Ground-state bootstrap of a Fermi–Pasta–Ulam–Tsingou chain with fixed ends

On the whole of ℝ², with ħ = 1, H = ½(p_x² + p_y²) + V and
  V = −[x² + (y − x)² + y²] + 0.25[x³ + (y − x)³ − y³] + 0.1[x⁴ + (y − x)⁴ + y⁴] + 2x².
Bound the ground energy E₀ on both sides.

Bounds, including derived ones, are rounded outwards (lower ones down, upper ones up). Widths and growth factors come from the printed numbers.

Expanded, V = 0.2x⁴ − 0.4x³y + 0.6x²y² − 0.4xy³ + 0.2y⁴ + 0.75x²y − 0.75xy² + 2xy − 2y². The partial derivatives of V are
  V_x = 0.8x³ − 1.2x²y + 1.2xy² − 0.4y³ + 1.5xy − 0.75y² + 2y
  V_y = −0.4x³ + 1.2x²y − 1.2xy² + 0.8y³ + 0.75x² − 1.5xy + 2x − 4y
Stationarity, ⟨[H, O]⟩ = 0, gives
  O = xp_x: ⟨p_x²⟩ = 0.8⟨x⁴⟩ − 1.2⟨x³y⟩ + 1.2⟨x²y²⟩ − 0.4⟨xy³⟩ + 1.5⟨x²y⟩ − 0.75⟨xy²⟩ + 2⟨xy⟩
  O = yp_y: ⟨p_y²⟩ = −0.4⟨x³y⟩ + 1.2⟨x²y²⟩ − 1.2⟨xy³⟩ + 0.8⟨y⁴⟩ + 0.75⟨x²y⟩ − 1.5⟨xy²⟩ + 2⟨xy⟩ − 4⟨y²⟩
  O = p_x: 0.8⟨x³⟩ − 1.2⟨x²y⟩ + 1.2⟨xy²⟩ − 0.4⟨y³⟩ + 1.5⟨xy⟩ − 0.75⟨y²⟩ + 2⟨y⟩ = 0
  O = p_y: −0.4⟨x³⟩ + 1.2⟨x²y⟩ − 1.2⟨xy²⟩ + 0.8⟨y³⟩ + 0.75⟨x²⟩ − 1.5⟨xy⟩ + 2⟨x⟩ − 4⟨y⟩ = 0
So E₀ = ⟨ε⟩, with ε = 0.6x⁴ − 1.2x³y + 1.8x²y² − 1.2xy³ + 0.6y⁴ + 1.875x²y − 1.875xy² + 4xy − 4y².

Every state has ⟨O†O⟩ ≥ 0, and the ground state also has ⟨O†[H, O]⟩ ≥ 0, as O cannot lower its energy. For O = ∂_x + W, with a polynomial W, these are ⟨P⟩ ≥ 0 and ⟨N⟩ ≥ 0, where
  P = xV_x + W² − W_x, N = ½V_xx − 2WV_x + 0.5|∇W|², and likewise in the other variables.

From below:
  O = ∂_x − 1.1 + 2x + 0.2x² + 0.1xy − 0.1y²: P₁ = 0.84x⁴ − 1.16x³y + 1.17x²y² − 0.42xy³ + 0.01y⁴ + 0.8x³ + 1.9x²y − 1.15xy² + 3.56x² + 1.78xy + 0.22y² − 4.8x − 0.1y − 0.79
  O = ∂_y + 0.3 − 0.1x + 0.3y + 0.1x² − 0.2xy − 0.1y²: P₂ = 0.01x⁴ − 0.44x³y + 1.22x²y² − 1.16xy³ + 0.81y⁴ − 0.02x³ + 0.85x²y − 1.6xy² − 0.06y³ + 0.07x² + 1.82xy − 3.97y² + 0.14x + 0.38y − 0.21
  ε − 0.5P₁ − 0.5P₂ = 0.175x⁴ − 0.4x³y + 0.605x²y² − 0.41xy³ + 0.19y⁴ − 0.39x³ + 0.5x²y − 0.5xy² + 0.03y³ − 1.815x² + 2.2xy − 2.125y² + 2.33x − 0.14y + 0.5
This equals −5.94 + vᵀGv, where the positive pivots of G's Gaussian elimination show that it is a sum of squares:
  v = (y², xy, x², y, x, 1), G = [0.19, −0.205, 0.178, 0.015, −0.203, −1.09; −0.205, 0.249, −0.2, −0.047, 0.225, 1.14; 0.178, −0.2, 0.175, 0.025, −0.195, −1.03; 0.015, −0.047, 0.025, 0.055, −0.04, −0.07; −0.203, 0.225, −0.195, −0.04, 0.245, 1.165; −1.09, 1.14, −1.03, −0.07, 1.165, 6.44], pivots ≈ 0.19, 0.028, 0.0060, 0.019, 0.011, 0.039
Hence E₀ ≥ −5.94.

From above:
  O = ∂_x + 1.9x + 0.1y: N₃ = −3.04x⁴ + 4.4x³y − 4.32x²y² + 1.28xy³ + 0.08y⁴ − 5.7x²y + 2.55xy² + 0.15y³ + 1.2x² − 8.8xy + 0.2y² + 0.75y + 1.81
  O = ∂_y + 0.1x + 0.5y: N₄ = 0.08x⁴ + 0.16x³y − 0.96x²y² + 1.04xy³ − 0.8y⁴ − 0.15x³ − 0.45x²y + 1.5xy² + 0.2x² − 2.4xy + 5.2y² − 0.75x − 1.87
  −ε − 0.3N₃ − 0.8N₄ − 0.5V_x − 0.2V_y = 0.248x⁴ − 0.248x³y + 0.264x²y² − 0.016xy³ + 0.016y⁴ − 0.2x³ + 0.555x²y − 0.45xy² − 0.005y³ − 0.67x² + 0.11xy + 0.155y² + 0.2x − 0.425y + 0.953
This equals 0.1 + vᵀGv:
  v = (y², xy, x², y, x, 1), G = [0.016, −0.008, 0.025, −0.0025, −0.01, −0.058; −0.008, 0.214, −0.124, −0.215, 0.11, 0.16; 0.025, −0.124, 0.248, 0.1675, −0.1, −0.39; −0.0025, −0.215, 0.1675, 0.271, −0.105, −0.2125; −0.01, 0.11, −0.1, −0.105, 0.11, 0.1; −0.058, 0.16, −0.39, −0.2125, 0.1, 0.853], pivots ≈ 0.016, 0.21, 0.15, 0.027, 0.040, 0.16
Hence E₀ ≤ −0.1.

Give weight 1 to x and y and weight 2 to each momentum. Both conditions, for all O up to a total weight, and stationarity, for products of two such O, form a semidefinite program in the moments. Its least and greatest ⟨H⟩ bound E₀, and its duals are checked exactly. The width between the bounds is relative to the zero-point energy, E₀ − min V ≈ 2.77.

constraints | free moments | lower | upper | width | seconds
⟨V⟩ with position moments only | 14 | −6.7905 | none | — | 0.01
weight 2, without ⟨O†[H, O]⟩ ≥ 0 | 11 | −5.59 | none | — | 0.02
weight 2 (8 operators) | 15 | −5.59 | −0.90 | 1.7 | 0.04
weight 3 (16 operators) | 33 | −4.093 | −2.32 | 0.64 | 0.1
weight 4 (30 operators) | 50 | −4.021962 | −3.88 | 0.051 | 0.7
weight 5 (50 operators) | 83 | −4.02193596 | −3.89 | 0.048 | 4
weight 6 (80 operators) | 113 | −4.02193562 | −3.89 | 0.048 | 19
weight 7 (120 operators) | 165 | −4.02193561 | −4.0207 | 4.5×10⁻⁴ | 100

Trial states give E₀ ≤ −3.967 (Hartree product) and E₀ ≤ −4.02193544 (60 oscillator states a variable). The bootstrap's upper bound passes the first at weight 7.

With constraints left out at weight 5, each bound's distance from the opposite end of the best interval, [−4.02193561, −4.02193544], grows by the factor in brackets:

restriction | lower | upper
momenta appear in no product | −4.19 (×3.2×10⁵) | −1.64 (×18)
no product of two momenta | −4.021978 (×82) | −3.86 (×1.2)
⟨O†O⟩ only without momenta | −4.0219388 (×6.5) | −3.89 (×1.0)
⟨O†O⟩ only to weight 4 | −4.0219369 (×2.8) | −3.89 (×1.0)
no O of weight 5 acts on x | −4.0219410 (×11) | −3.89 (×1.0)

The same constraints bound other means. The further columns are uncertified.

mean of | certified at weight 5 | a loose optimum at weight 2, without ⟨O†[H, O]⟩ ≥ 0 | Hartree product state
x | [0.727, 0.775] | 0.77 | 0.71
y | [−2.0, 2.7] | 0.38 | −1.91
x² | [0.738, 0.795] | 0.84 | 0.71
y² | [3.8, 7.5] | 5.98 | 3.85
xy | [−1.4, 2.2] | 0.32 | −1.37
x⁴ | [1.03, 1.16] | 2.55 | 0.95
p_x² | [1.25, 1.47] | 1.18 | 1.28

The covariance of x and y is in [−3.5, 3.8], which leaves its sign open. The variance of x is at least 0.137, so the dipole sum rule makes its polarizability at least 4 × 0.137² ≥ 0.075. The harmonic approximation min V + ½Σω, with min V ≈ −6.790 and ω ≈ 2.22, 3.53, gives −3.915, which is provably too high.